Certified bond orders and charges of 3-aminoacrolein in the Hubbard model

The molecule is C₃H₅NO, with the SMILES NC=CC=O. Its five heavy atoms, numbered in that order, have one π orbital each, and the four bonds are 1–2–3–4–5. The Hamiltonian is H = −t Σ hᵢⱼ + Σ εᵢnᵢ + U Σ nᵢ↑nᵢ↓, where hᵢⱼ = Σσ (c†ᵢσ cⱼσ + h.c.) hops along a bond. Here t = 1 and U = 1, so energies are in units of t. The site energy εᵢ is −2 on nitrogen 1, −1 on oxygen 5, and 0 elsewhere.

Consider the lowest state of this finite lattice model with six π electrons and total spin S = Sᶻ = 0, or the equal mixture if there are several. We bound its expectation values of 11 local operators X, such as h₄₅, n₁, n₂↑n₂↓ and S₄·S₅. A bond's order is ⟨hᵢⱼ⟩/2.

Bounds are rounded outwards (lower ones down, upper ones up). Ratios and percentages come from the printed numbers.

The Hückel levels are −2.502, −1.818, −0.794, 0.522 and 1.591, so six free electrons close a shell below a gap of 1.316. Atom by atom, the frontier orbitals are (0.33, −0.40, −0.64, −0.11, 0.55) at −0.794 and (0.25, −0.64, 0.08, 0.60, −0.39) at 0.522. A numerical eigenvector of spin 0 over 100 determinants shows that the lowest singlet has ⟨H⟩ ≤ −8.2636, against −8.2014 for the best determinant found, a correlation energy of 0.0622. So that singlet's ⟨X⟩ lies between the least and greatest values over all moments that obey its ceiling on ⟨H⟩, make ⟨A†B⟩ a positive semidefinite matrix, and have ⟨A†Z⟩ = 0 for Z = Σnᵢ − 6 and the total Sᶻ and S⁺. They are also invariant under spin rotations. A and B run over 1, cᵢσ, nᵢ, nᵢ↑nᵢ↓, cᵢ↑cᵢ↓ and the spins Sᵢ and the families below, together with adjoints, spin-rotated images and i ↔ j.

level | added | moments | ⟨H⟩ ≥ | room under the ceiling | room/correlation energy | seconds for all X
1 | nᵢ↓cᵢ↑ on the 5 atoms | 110 | −8.2981 | 0.0345 | 55% | 1.6
2 | Sᶻᵢcⱼ↑ + S⁻ᵢcⱼ↓ on the 4 bonds | 179 | −8.2717 | 0.0081 | 13% | 2.7
3 | Sᶻᵢcₖ↑ + S⁻ᵢcₖ↓ on the 3 pairs i, k two bonds apart; c†ⱼ↓cᵢ↑cᵢ↓ on the 4 bonds; nᵢcⱼ↑ on the 4 bonds | 484 | −8.2639 | 0.0003 | 0.48% | 13
4 | stationarity conditions, ⟨[H, A†B]⟩ = 0, true of any eigenstate, for A and B of the form cᵢ↑ or nᵢ↓cᵢ↑ | 484 | −8.2639 | 0.0003 | 0.48% | 13

Each end of each interval on ⟨X⟩ has its own verified certificate.

X | free electrons | level 1 | level 2 | level 3 | level 4 | trial state
h₁₂ | 0.922 | [0.73, 1.22] | [0.85, 1.09] | [0.9522, 0.9939] | [0.9724, 0.9739] | 0.9731
h₂₃ | 1.469 | [1.25, 1.63] | [1.383, 1.561] | [1.4625, 1.4945] | [1.4781, 1.4793] | 1.4788
h₃₄ | 1.180 | [0.88, 1.33] | [1.01, 1.23] | [1.0980, 1.1375] | [1.1169, 1.1183] | 1.1177
h₄₅ | 1.387 | [1.29, 1.67] | [1.399, 1.585] | [1.4830, 1.5166] | [1.4994, 1.5008] | 1.5001
h₄₅ − h₁₂ | 0.465 | [0.15, 0.86] | [0.34, 0.70] | [0.4956, 0.5578] | [0.5258, 0.5281] | 0.5270
n₁ | 1.833 | [1.67, 1.89] | [1.739, 1.839] | [1.7832, 1.8011] | [1.7920, 1.7925] | 1.7923
n₂ | 0.694 | [0.66, 0.98] | [0.738, 0.885] | [0.7960, 0.8226] | [0.8087, 0.8097] | 0.8092
n₁↑n₁↓ | 0.840 | [0.686, 0.883] | [0.749, 0.843] | [0.7910, 0.8078] | [0.7992, 0.7998] | 0.7995
n₂↑n₂↓ | 0.120 | [0.057, 0.190] | [0.098, 0.163] | [0.1256, 0.1373] | [0.1312, 0.1318] | 0.1315
S₁·S₂ | −0.080 | [−0.33, 0.33] | [−0.130, −0.069] | [−0.1004, −0.0903] | [−0.0955, −0.0949] | −0.0952
S₄·S₅ | −0.180 | [−0.46, 0.46] | [−0.295, −0.213] | [−0.2594, −0.2447] | [−0.2526, −0.2514] | −0.2520

Level 1 proves that bond 4–5 has a higher order than 1–2 and that atom 2 has a positive π charge. Level 2 proves that the interaction lowers ⟨S₄·S₅⟩. Level 3 proves that the interaction raises ⟨n₂↑n₂↓⟩. Subtracting level 4's intervals of h₄₅ and h₁₂ would give [0.5255, 0.5284], 1.26 times as wide as bounding the difference itself. Stationarity narrows the intervals by 92% for S₄·S₅ up to 97% for n₁.

A worse trial state raises the ceiling. At level 3 the interval for h₁₂ then grows like this:

ceiling raised by | room | interval | width/√room
0 | 0.0003 | [0.9522, 0.9939] | 2.4
0.0003 | 0.0006 | [0.9425, 1.0036] | 2.5
0.0008 | 0.0011 | [0.9310, 1.0149] | 2.5
0.004 | 0.0043 | [0.8884, 1.0564] | 2.6

From the first row to the third, the width goes as the room to the power 0.54, near the ½ expected if the least energy at fixed ⟨X⟩ is quadratic in ⟨X⟩.